Delsarte–Yudin bounds for 22 particles on the sphere S⁴ with the flat-topped repulsion exp(−(r/1.5)⁸)

N = 22 classical particles lie on the unit sphere in ℝ⁵, and r is the chord between two. The energy E sums exp(−(r/1.5)⁸) over all 231 pairs, and E₀ is its minimum. Particles may coincide.

Bounds are rounded outwards (lower ones down, upper ones up). Gaps and the slack on the trial come from the printed bounds, and shares of the slack are rounded so that they add up.

Write exp(−(r/1.5)⁸) as f(t), with t = x·y = 1 − r²/2. The zonal polynomials of S⁴ are P₁ = t, P₂ = (5t² − 1)/4, P₃ = (7t³ − 3t)/4, P₄ = (21t⁴ − 14t² + 1)/8, P₅ = (33t⁵ − 30t³ + 5t)/8, … By the addition theorem, each structure factor S_k = 1 + (1/11) Σ_pairs P_k(t) is a sum of squares. For h = Σ c_k P_k,
E = 242 c₀ − 11 h(1) + Σ_pairs (f − h) + 11 Σ_(k≥1) c_k S_k,
so E₀ ≥ 242 c₀ − 11 h(1) if h ≤ f and c₁, c₂, … ≥ 0. Numerically f = 0.514 + 0.801 P₁ − 0.0390 P₂ − 0.462 P₃ + 0.0508 P₄ + 0.222 P₅ − 0.0439 P₆ + … The negative P₂ term rules out h = f.

Linear programs find h, and interval arithmetic proves h ≤ f. The dual optimum (uncertified) gives a particle w partners at each contact point t, and its first negative S_k shows the least degree worth trying next.
degree | t (w) with w ≥ 0.01 | f(t) | lower bound | next S_k ≤ −0.002 (k ≤ 20) | seconds
1 | −0.391 (15.8), 1 (5.2) | 0.097, 1 | 73.82 | – | 0.01

The best of 300 descents puts the particles on 4 sites, to within r = 0.02: 2 sites holding 6 and 2 sites holding 5. Pairs of sites lie at t = −0.367 (×1), −0.334 (×4), −0.296 (×1). Its S_k start 0.030, 3.8, 8.6, 4.9, 4.1, 6.7. Its verified energy gives 73.82 ≤ E₀ ≤ 75.01. Random positions average 118.75, so the correlation energy (the amount that the upper bound saves) is 43.74. Relative to the correlation energy, the gap is 2.7% at degree 1.

A short certificate is exactly
h = 0.3503 + 0.649 P₁,
with h ≤ f proved on 9 subintervals. It has h(1) = 0.9993 against f(1) = 1, so E₀ ≥ 73.78. Its slack on the trial is 1.23. From unrounded values, S₁ supplies 17.8% of that. The table shares out the rest, assigning the trial's pairs to the nearest local minimum of f − h.
t | P₁ | f | h | pairs | share of slack
−0.391 | −0.391 | 0.0966 | 0.0965 | 181 | 79.3%
1 | 1 | 1.0000 | 0.9993 | 50 | 2.9%

The same h gives E₀ ≥ 0.17515N² − 0.49965N for every N.
N | lower | trial's sites × occupancy | upper
20 | 60.067 | 4×5 | 60.855
21 | 66.74 | 1×6 + 3×5 | 67.84
22 | 73.78 | 2×6 + 2×5 | 75.01
23 | 81.16 | 3×6 + 1×5 | 82.40
24 | 88.89 | 4×6 | 90.04

Must particles come close? If all pairs have r ≥ r₀, h ≤ f is only needed there, and degree 20 gives E ≥ 74.01 for r₀ = 0.1, E ≥ 74.57 for r₀ = 0.2 and E ≥ 75.64 for r₀ = 0.3. The last exceeds the upper bound, so every ground state has a pair with r < 0.3.